Bottom of the lowest band, from local energies, in a body-centred cubic lattice with space group Im3̄m

A particle in the infinite continuum has H = −∇² + V, where

V = C₁ + C₂
C₁ = cos(x + y) + cos(x − y) + cyclic
C₂ = cos 2x + cos 2y + cos 2z

Lengths are in units of a/2π and energies of (2πħ/a)²/2m, for a cube of side a. Reciprocal vectors G = (h, j, l) have integer entries with h + j + l even, and |G|² = h² + j² + l². Bound the least energy E₀, which is measured from V's mean. “+ cyclic” adds the two images, under x → y → z → x, of all the terms before it in its sum.

Bounds are rounded outwards (lower ones down, upper ones up). Percentages come from the printed numbers.

Term by term V ≥ −(1×6 + 1×3) = −9, and subdividing the cell proves V ≥ v = −3.01. To improve on E₀ ≥ −3.01, write H = (∇ + ∇S)†·(∇ + ∇S) + ε, with S real and periodic. Here ε = V + ∇²S − |∇S|² is the local energy of exp(−S). The first term is nonnegative and annihilates exp(−S), so min ε ≤ E₀ ≤ max ε (Barta).

Build S from C₁ and C₂. Each symmetrized wave C below has −∇²C = tC, so its coefficient in ∇Cᵢ·∇Cⱼ is that in CᵢCⱼ times (tᵢ + tⱼ − t)/2.

wave | t | size at most
C₁ | 2 | 6
C₂ | 4 | 3
C₃ = cos 2x cos y cos z + cyclic | 6 | 3
C₄ = cos(2x + 2y) + cos(2x − 2y) + cyclic | 8 | 6
C₅ = cos 3x cos y + cos 3x cos z + cyclic | 10 | 6
C₆ = cos 4x + cos 4y + cos 4z | 16 | 3

C₁² = 3 + 2 C₁ + 2 C₂ + 4 C₃ + (1/2) C₄, so |∇C₁|² = 6 + 2 C₁ − 4 C₃ − C₄
C₁C₂ = C₁ + 2 C₃ + C₅, so ∇C₁·∇C₂ = 2 C₁ − 2 C₅
C₂² = 3/2 + C₄ + (1/2) C₆, so |∇C₂|² = 6 − 2 C₆

For S = s₁C₁ + s₂C₂, ε has mean −6 s₁² − 6 s₂², and its terms include C₁ times 1 − 2 s₁ − 2 s₁² − 4 s₁s₂ and C₂ times 1 − 4 s₂.

The coefficients 0.5 and 0.25 would make ∇²S cancel V. Tuned for a term-by-term estimate, S = 0.28 C₁ + 0.25 C₂ gives
ε = −0.8454 + 0.0032 C₁ + 0.3136 C₃ + 0.0784 C₄ + 0.28 C₅ + 0.125 C₆.
The waves add up to at most 3.4854 in size, so E₀ ≥ −4.331, which is no better than v.

Tuned for the true minimum, S = 0.2 C₁ + 0.18 C₂ gives
ε = −0.4344 + 0.376 C₁ + 0.28 C₂ + 0.16 C₃ + 0.04 C₄ + 0.144 C₅ + 0.0648 C₆.
Subdivision proves −0.985 ≤ ε ≤ 4.45 everywhere.

Since min ε is concave in S, it can be maximized numerically, and then proved by subdivision. The listed waves join S in order of their terms' sizes in the last ε above. The shortfall is measured from the upper end of −0.75365 ≤ E₀ ≤ −0.75364, which Ritz's method and a Schur complement give in 881 fully symmetric functions (the ground state is positive, so it has that symmetry).

waves in S | rounded coefficients of C₁, C₂ | E₀ ≥ | relative shortfall | time
C₁ and C₂ | 0.20, 0.18 | −0.965 | 28% | 1.6 s
+ C₃, C₅ | 0.22, 0.19 | −0.934 | 24% | 1.9 s
+ C₄, C₆ | 0.25, 0.21 | −0.789 | 4.7% | 0.7 s
+ 6 more from the previous row's ε | 0.26, 0.22 | −0.7600 | 0.84% | 1.4 s

Second-order perturbation theory gives −1²×3/2 − 1²×(3/2)/4 ≈ −1.875, which is provably too low, by about 149% of |E₀|.

Scale V by λ, and compare the first row's bound and relative shortfall with those of the Schur complement on the 3 functions of least t, which lowers λV among the rest to a floor proved afresh for each λ. Barta's bounds use the unrounded coefficients.

λ | E₀ at most | floor of λV | rounded coefficients in S | Barta | Schur
0.25 | −0.08353 | −0.751 | 0.089, 0.056 | −0.1199 (44%) | −0.08397 (0.53%)
1 | −0.75364 | −3.01 | 0.20, 0.18 | −0.965 (28%) | −0.886 (18%)
4 | −5.37 | −12.1 | 0.39, 0.51 | −6.26 (17%) | −11.73 (118%)
16 | −32.9 | −48.1 | 0.72, 1.2 | −34.4 (4.6%) | −63.8 (94%)

Barta's bound is the higher only at λ = 4 and 16.